A rotating quantum dot: 7 electrons (6 up, 1 down) with angular momentum 15 at coupling 1/2

In the 2D continuum and in oscillator units, 7 electrons (6 up, 1 down) have H = Σ (pᵢ² + rᵢ²)/2 + Σ 1/(2rᵢⱼ), with 21 pairs. Bound the lowest energy E with total angular momentum 15.

Final and intermediate bounds are rounded outwards (lower ones down, upper ones up), with their coefficients rounded in the safe direction. Gaps come from the printed bounds.

1. No repulsion. Angular momentum 15 takes at least 15 quanta, so E ≥ 15 + 7 = 22.

2. A tangent. 1/r is convex in r², so 1/r ≥ 3/(2d) − r²/(2d³) for any d > 0, which leaves a solvable oscillator. The sum of rᵢⱼ² is the particle number times the sum of squared distances from the centre of mass, so only the relative modes soften, to a frequency Ω. Here Ω² = 1 − 3.5/d³ and the constant is 15.75/d. The 15 quanta cost 1 each in the centre of mass and Ω < 1 otherwise, so with zero-point motion the oscillators give at least 1 + 21Ω. At and near the optimized d:
d = 2.5: Ω = √(1 − 3.5/2.5³) ≥ 0.8809 and E ≥ 1 + 21·0.8809 + 15.75/2.5 ≥ 25.798
d = 2.8: Ω = √(1 − 3.5/2.8³) ≥ 0.9168 and E ≥ 1 + 21·0.9168 + 15.75/2.8 ≥ 25.877
d = 3.5: Ω = √(1 − 3.5/3.5³) ≥ 0.9583 and E ≥ 1 + 21·0.9583 + 15.75/3.5 ≥ 25.624

3. A determinant. Fill the unit oscillator's orbitals, labelled by right and left circular quanta: (0,0) (1,0) (2,0) (3,0) (4,0) (5,0) for spin up; (0,0) for spin down. The pair distribution follows from the form factors ⟨a|e^(ik·r)|b⟩, quoted without e^(−x/2), where x = k²/2. Each mode contributes the Laguerre polynomial Lₙ(y) on the diagonal, and the squared modulus (m!/n!)y^(n−m)[Lₘ^(n−m)(y)]² between m < n quanta, with y = x/2.
The diagonal form factors sum to 7 − 15x/2 + 5x²/2 − 5x³/16 + x⁴/64 − x⁵/3840, whose square is 49 − 105x + 365x²/4 − 335x³/8 + 357x⁴/32 − 3457x⁵/1920 + 23x⁶/128 − 17x⁷/1536 + 5x⁸/12288 − x⁹/122880 + x¹⁰/14745600.
Exchange removes the sum of all squared moduli, 6 + 15x²/4 − 5x³/2 + 35x⁴/32 − 17x⁵/64 + 151x⁶/3840 − 9x⁷/2560 + 23x⁸/122880 − x⁹/184320 + x¹⁰/14745600 (spin up) and 1 (spin down).
Halving the rest, Σ⟨e^(ik·rᵢⱼ)⟩ = (21 − 105x/2 + 175x²/4 − 315x³/16 + 161x⁴/32 − 2947x⁵/3840 + 539x⁶/7680 − 29x⁷/7680 + 9x⁸/81920 − x⁹/737280)e^(−x). By Fourier transformation, xʲe^(−x) adds to ⟨rˢ⟩ the Gaussian's value times (−s/2)(1 − s/2)…(j − 1 − s/2).
In Σ⟨1/rᵢⱼ⟩ the powers of x count as 1, 1/2, 3/4, 15/8, … times √(π/2), which gives (21 − 105/4 + 525/16 − 4725/128 + 16905/512 − 185661/8192 + 373527/32768 − 261261/65536 + 3648645/4194304 − 765765/8388608)·√(π/2) ≤ 11.523.
No particle can lose a quantum, so the centre of mass is in its ground state, and the relative motion has the oscillator energy 15 + 6 = 21, half of it kinetic.

4. The upper bound. Stretching only the relative coordinates by t gives ⟨H⟩ ≤ 1 + 21/(2t²) + 21t²/2 + 5.7615/t. At t = 1.07, E ≤ 27.578.

Result: 25.877 ≤ E ≤ 27.578. The gap is 30.5% of the trial energy's rise above step 1, 5.578.

The single tangent and the same determinant at other couplings, with gaps relative to the upper bound's rise above 22:
Coupling 0.1: 22.7898 ≤ 1 + 21·√(1 − 0.7/2.7³) + 3.15/2.7 ≤ E ≤ 1 + (21/2)(1.014² + 1/1.014²) + 1.1523/1.014 ≤ 23.1446, a gap of 31.0%
Coupling 0.3: 24.3481 ≤ 1 + 21·√(1 − 2.1/2.7³) + 9.45/2.7 ≤ E ≤ 1 + (21/2)(1.04² + 1/1.04²) + 3.4569/1.04 ≤ 25.3886, a gap of 30.7%
Coupling 0.75: 27.755 ≤ 1 + 21·√(1 − 5.25/2.8³) + 23.625/2.8 ≤ E ≤ 1 + (21/2)(1.1² + 1/1.1²) + 8.64225/1.1 ≤ 30.240, a gap of 30.2%
Coupling 1.25: 31.397 ≤ 1 + 21·√(1 − 8.75/2.94³) + 39.375/2.94 ≤ E ≤ 1 + (21/2)(1.16² + 1/1.16²) + 14.40375/1.16 ≤ 35.350, a gap of 29.6%
Coupling 2.5: 39.943 ≤ 1 + 21·√(1 − 17.5/3.2³) + 78.75/3.2 ≤ E ≤ 1 + (21/2)(1.3² + 1/1.3²) + 28.8075/1.3 ≤ 47.118, a gap of 28.6%

Second case. 7 electrons (5 up, 2 down) have H = Σ (pᵢ² + rᵢ²)/2 + Σ 1/(2rᵢⱼ), with 21 pairs.

1. No repulsion. As in the last case.

2. A tangent. As in the last case.

3. A determinant. Fill the unit oscillator's orbitals, labelled by right and left circular quanta: (0,0) (1,0) (2,0) (3,0) (4,0) for spin up; (2,0) (3,0) for spin down. The squared form factors between different orbitals are x/2 for (0,0)(1,0); x²/8 for (0,0)(2,0); x³/48 for (0,0)(3,0); x⁴/384 for (0,0)(4,0); x − x²/2 + x³/16 for (1,0)(2,0); 3x²/8 − x³/8 + x⁴/96 for (1,0)(3,0); x³/12 − x⁴/48 + x⁵/768 for (1,0)(4,0); 3x/2 − 3x²/2 + x³/2 − x⁴/16 + x⁵/384 for (2,0)(3,0); 3x²/4 − x³/2 + 11x⁴/96 − x⁵/96 + x⁶/3072 for (2,0)(4,0); 2x − 3x² + 13x³/8 − 19x⁴/48 + 3x⁵/64 − x⁶/384 + x⁷/18432 for (3,0)(4,0).
The diagonal form factors sum to 7 − 15x/2 + 7x²/4 − x³/8 + x⁴/384, whose square is 49 − 105x + 323x²/4 − 28x³ + 955x⁴/192 − 61x⁵/128 + 19x⁶/768 − x⁷/1536 + x⁸/147456.
Exchange removes the sum of all squared moduli, 5 + 5x²/2 − 5x³/4 + 5x⁴/12 − 9x⁵/128 + 31x⁶/4608 − x⁷/3072 + x⁸/147456 (spin up) and 2 − 2x + 5x²/4 − 5x³/12 + 3x⁴/32 − x⁵/96 + x⁶/2304 (spin down).
Halving the rest, Σ⟨e^(ik·rᵢⱼ)⟩ = (21 − 103x/2 + 77x²/2 − 79x³/6 + 857x⁴/384 − 19x⁵/96 + 9x⁶/1024 − x⁷/6144)e^(−x).
In Σ⟨1/rᵢⱼ⟩ the powers of x count as 1, 1/2, 3/4, 15/8, … times √(π/2), which gives (21 − 103/4 + 231/8 − 395/16 + 29995/2048 − 5985/1024 + 93555/65536 − 45045/262144)·√(π/2) ≤ 11.900.
Its centre of mass isn't in the ground state, so the determinant is kept whole, with the oscillator energy 22, half of it kinetic.

4. The upper bound. Stretching that state by t gives ⟨H⟩ ≤ 11/t² + 11t² + 5.95/t. At t = 1.07, E ≤ 27.763.

Result: 25.877 ≤ E ≤ 27.763. The gap is 32.7% of the trial energy's rise above step 1, 5.763.

The single tangent and the same determinant at other couplings, with gaps relative to the upper bound's rise above 22:
Coupling 0.1: 22.7898 ≤ 1 + 21·√(1 − 0.7/2.7³) + 3.15/2.7 ≤ E ≤ 11(1.013² + 1/1.013²) + 1.19/1.013 ≤ 23.1821, a gap of 33.2%
Coupling 0.3: 24.3481 ≤ 1 + 21·√(1 − 2.1/2.7³) + 9.45/2.7 ≤ E ≤ 11(1.04² + 1/1.04²) + 3.57/1.04 ≤ 25.5005, a gap of 32.9%
Coupling 0.75: 27.755 ≤ 1 + 21·√(1 − 5.25/2.8³) + 23.625/2.8 ≤ E ≤ 11(1.1² + 1/1.1²) + 8.925/1.1 ≤ 30.515, a gap of 32.4%
Coupling 1.25: 31.397 ≤ 1 + 21·√(1 − 8.75/2.94³) + 39.375/2.94 ≤ E ≤ 11(1.16² + 1/1.16²) + 14.875/1.16 ≤ 35.800, a gap of 31.9%
Coupling 2.5: 39.943 ≤ 1 + 21·√(1 − 17.5/3.2³) + 78.75/3.2 ≤ E ≤ 11(1.29² + 1/1.29²) + 29.75/1.29 ≤ 47.978, a gap of 30.9%

Those upper bounds use this case's own determinant. H doesn't involve spin, so every level of the more polarized first case also occurs here, and its upper bounds carry over. At coupling 1/2 that improves 27.763 to E ≤ 27.578.

Third case. 7 electrons (4 up, 3 down) have H = Σ (pᵢ² + rᵢ²)/2 + Σ 1/(2rᵢⱼ), with 21 pairs.

1. No repulsion. As in the last case.

2. A tangent. As in the last case.

3. A determinant. Fill the unit oscillator's orbitals, labelled by right and left circular quanta: (0,0) (1,0) (2,0) (3,0) for spin up; (2,0) (3,0) (4,0) for spin down. The squared form factors between different orbitals are x/2 for (0,0)(1,0); x²/8 for (0,0)(2,0); x³/48 for (0,0)(3,0); x − x²/2 + x³/16 for (1,0)(2,0); 3x²/8 − x³/8 + x⁴/96 for (1,0)(3,0); 3x/2 − 3x²/2 + x³/2 − x⁴/16 + x⁵/384 for (2,0)(3,0); 3x²/4 − x³/2 + 11x⁴/96 − x⁵/96 + x⁶/3072 for (2,0)(4,0); 2x − 3x² + 13x³/8 − 19x⁴/48 + 3x⁵/64 − x⁶/384 + x⁷/18432 for (3,0)(4,0).
The diagonal form factors sum to 7 − 15x/2 + 7x²/4 − x³/8 + x⁴/384, whose square is 49 − 105x + 323x²/4 − 28x³ + 955x⁴/192 − 61x⁵/128 + 19x⁶/768 − x⁷/1536 + x⁸/147456.
Exchange removes the sum of all squared moduli, 4 + 3x²/2 − x³/2 + 11x⁴/96 − x⁵/96 + x⁶/2304 (spin up) and 3 − 2x + 9x²/4 − 4x³/3 + 83x⁴/192 − 7x⁵/96 + 31x⁶/4608 − x⁷/3072 + x⁸/147456 (spin down).
Halving the rest, Σ⟨e^(ik·rᵢⱼ)⟩ = (21 − 103x/2 + 77x²/2 − 157x³/12 + 425x⁴/192 − 151x⁵/768 + 9x⁶/1024 − x⁷/6144)e^(−x).
In Σ⟨1/rᵢⱼ⟩ the powers of x count as 1, 1/2, 3/4, 15/8, … times √(π/2), which gives (21 − 103/4 + 231/8 − 785/32 + 14875/1024 − 47565/8192 + 93555/65536 − 45045/262144)·√(π/2) ≤ 11.994.
Its centre of mass isn't in the ground state, so the determinant is kept whole, with the oscillator energy 22, half of it kinetic.

4. The upper bound. Stretching that state by t gives ⟨H⟩ ≤ 11/t² + 11t² + 5.997/t. At t = 1.07, E ≤ 27.807.

Result: 25.877 ≤ E ≤ 27.807. The gap is 33.2% of the trial energy's rise above step 1, 5.807.

The single tangent and the same determinant at other couplings, with gaps relative to the upper bound's rise above 22:
Coupling 0.1: 22.7898 ≤ 1 + 21·√(1 − 0.7/2.7³) + 3.15/2.7 ≤ E ≤ 11(1.014² + 1/1.014²) + 1.1994/1.014 ≤ 23.1914, a gap of 33.7%
Coupling 0.3: 24.3481 ≤ 1 + 21·√(1 − 2.1/2.7³) + 9.45/2.7 ≤ E ≤ 11(1.04² + 1/1.04²) + 3.5982/1.04 ≤ 25.5276, a gap of 33.4%
Coupling 0.75: 27.755 ≤ 1 + 21·√(1 − 5.25/2.8³) + 23.625/2.8 ≤ E ≤ 11(1.1² + 1/1.1²) + 8.9955/1.1 ≤ 30.579, a gap of 32.9%
Coupling 1.25: 31.397 ≤ 1 + 21·√(1 − 8.75/2.94³) + 39.375/2.94 ≤ E ≤ 11(1.16² + 1/1.16²) + 14.9925/1.16 ≤ 35.901, a gap of 32.4%
Coupling 2.5: 39.943 ≤ 1 + 21·√(1 − 17.5/3.2³) + 78.75/3.2 ≤ E ≤ 11(1.3² + 1/1.3²) + 29.985/1.3 ≤ 48.165, a gap of 31.4%

Those upper bounds use this case's own determinant. H doesn't involve spin, so every level of the more polarized first case also occurs here, and its upper bounds carry over. At coupling 1/2 that improves 27.807 to E ≤ 27.578.